Barta's bound for the Heisenberg model on a 16-site fragment of the square lattice

For 16 spins 1/2, H = Σ Sᵢ·Sⱼ over 23 bonds: the path 4–5–…–8, the path 9–10–…–13, 1–2, 1–5, 2–3, 2–6, 3–7, 4–9, 5–10, 6–11, 7–12, 8–13, 10–14, 11–15, 12–16, 14–15, 15–16. Bound the lowest energy E with total Sᶻ = 0, and the step from E to the lowest energy with Sᶻ = 1.

Bounds are rounded outwards (lower ones down, upper ones up) unless marked “about”. Errors and the step's range come from the printed bounds.

Rotating the sublattice {1,3,4,6,8,10,12,15} by π about z (Marshall) makes every exchange element −1/2, so E ≥ min Hψ/ψ for any ψ > 0 on the 12,870 configurations with 8 spins down. By Lieb–Mattis the ground state has spin (8 − 8)/2 = 0, so E is its energy. If a counts antiparallel bonds, ψ = 1 has Hψ/ψ = 5.75 − a. As a is at most 23 and averages 23×2×8×8/(16×15) = 184/15, −17.25 ≤ E ≤ −6.516.

Take ψ = tᵃ with t = 1.26. Exchanging an antiparallel bond's spins adds −½t^(the change in a) to the diagonal energy. The worst configuration at each a:
a | configurations | down spins of the worst | Hψ/ψ
23 | 2 | {1,3,4,6,8,10,12,15} | −5.75 − ½(2t⁻² + 4t⁻³ + 8t⁻⁴ + 2t⁻⁵ + 7t⁻⁶) ≥ −10.157
21 | 4 | {1,3,6,8,9,10,12,15} | −4.75 − ½(t² + 4t⁻² + 4t⁻³ + 6t⁻⁴ + 2t⁻⁵ + 4t⁻⁶) ≥ −9.809
20 | 8 | {1,3,4,6,8,10,12,14} | −4.25 − ½(t³ + 5t⁻² + 2t⁻³ + 8t⁻⁴ + t⁻⁵ + 3t⁻⁶) ≥ −9.445
19 | 62 | {1,3,5,6,8,9,12,15} | −3.75 − ½(t² + 2 + 2t⁻¹ + 3t⁻² + 4t⁻³ + 6t⁻⁴ + t⁻⁶) ≥ −9.598
18 | 112 | {1,3,4,6,8,11,12,14} | −3.25 − ½(t² + t + 3 + t⁻¹ + 5t⁻² + 3t⁻³ + 4t⁻⁴) ≥ −9.689
17 | 214 | {1,3,4,8,10,11,12,15} | −2.75 − ½(t⁶ + 4t⁻¹ + 12t⁻²) ≥ −10.118
16 | 604 | {1,3,4,8,10,11,12,14} | −2.25 − ½(t⁴ + 2t + 3 + 2t⁻¹ + 8t⁻²) ≥ −9.584
15 | 1010 | {1,3,8…12,15} | −1.75 − ½(t⁶ + 2t² + 2 + 4t⁻¹ + 6t⁻²) ≥ −9.816
14 | 1480 | {1,3,4,7,10,11,12,14} | −1.25 − ½(5t² + 3t + 2 + t⁻¹ + 3t⁻²) ≥ −9.451
13 | 2302 | {1,3,9…13,15} | −0.75 − ½(t⁶ + 4t² + 4 + 4t⁻¹) ≥ −9.514
12 | 2244 | {2,4,6,8,9,11,13,15} | −0.25 − ½(8t² + 4t) ≥ −9.121
11 | 2210 | {2,3,9…14} | 0.25 − ½(t⁶ + 6t² + 4t) ≥ −9.034
10 | 1256 | {4…8,10,11,12} | 0.75 − ½(2t⁵ + 2t⁴ + 2t² + 4) ≥ −8.534
9 | 858 | {2,3,6,7,9,10,11,12} | 1.25 − ½(t⁵ + 2t⁴ + t³ + 5t²) ≥ −7.828
8 | 294 | {4,5,6,7,9,10,11,12} | 1.75 − ½(2t⁵ + 2t⁴ + 4t²) ≥ −7.122
7 | 180 | {2…9} | 2.25 − ½(2t⁶ + 3t² + t + 1) ≥ −5.263
6 | 8 | {1,4,5,8,9,10,13,14} | 2.75 − ½(2t⁶ + 2t⁴ + 2t³) ≥ −5.773
5 | 22 | {1…8} | 3.25 − ½(3t⁶ + 2t²) ≥ −4.340
So E ≥ −10.157. Raising t worsens the row a = 17, and lowering it a = 23. Numerically, those values of a hold 10% and 11% of the true state's weight.

For comparison, H is the sum of the stars of 2, 3 and 4 bonds around {1,3,4,6,8,10,12,15}, with the minima −(2 + 2)/4, −(3 + 2)/4 and −(4 + 2)/4, so E ≥ −4×1 − 1.25 − 3×1.5 = −9.75.

The eigenvector certifies −8.79844 ≤ E ≤ −8.79843. Barta's and Rayleigh's bounds, each optimized, with parameters counted after symmetry and errors relative to that upper end:
  tᵃ (1 parameter): −10.123 (15%) and −8.357 (5.0%)
  a factor per bond (8 parameters): −9.646 (9.6%) and −8.559 (2.7%)
  + pairs at distance 2 (18 parameters, 0.2 s): −9.332 (6.1%) and −8.686 (1.3%)
  + all pairs (32 parameters, 0.5 s): −9.131 (3.8%) and −8.743 (0.63%)
Rayleigh's best t is about 1.403, and at its unrounded value Barta's bound is about −12.5.

With 7 spins down, such functions give [−8.88, −8.396]. So by them alone the singlet–triplet gap lies between −8.88 + 8.743 = −0.137 and −8.396 + 9.131 = 0.735, which doesn't even show its sign. That sector's eigenvector certifies [−8.43999, −8.43998], and the two eigenvectors narrow the difference to [0.35844, 0.35846].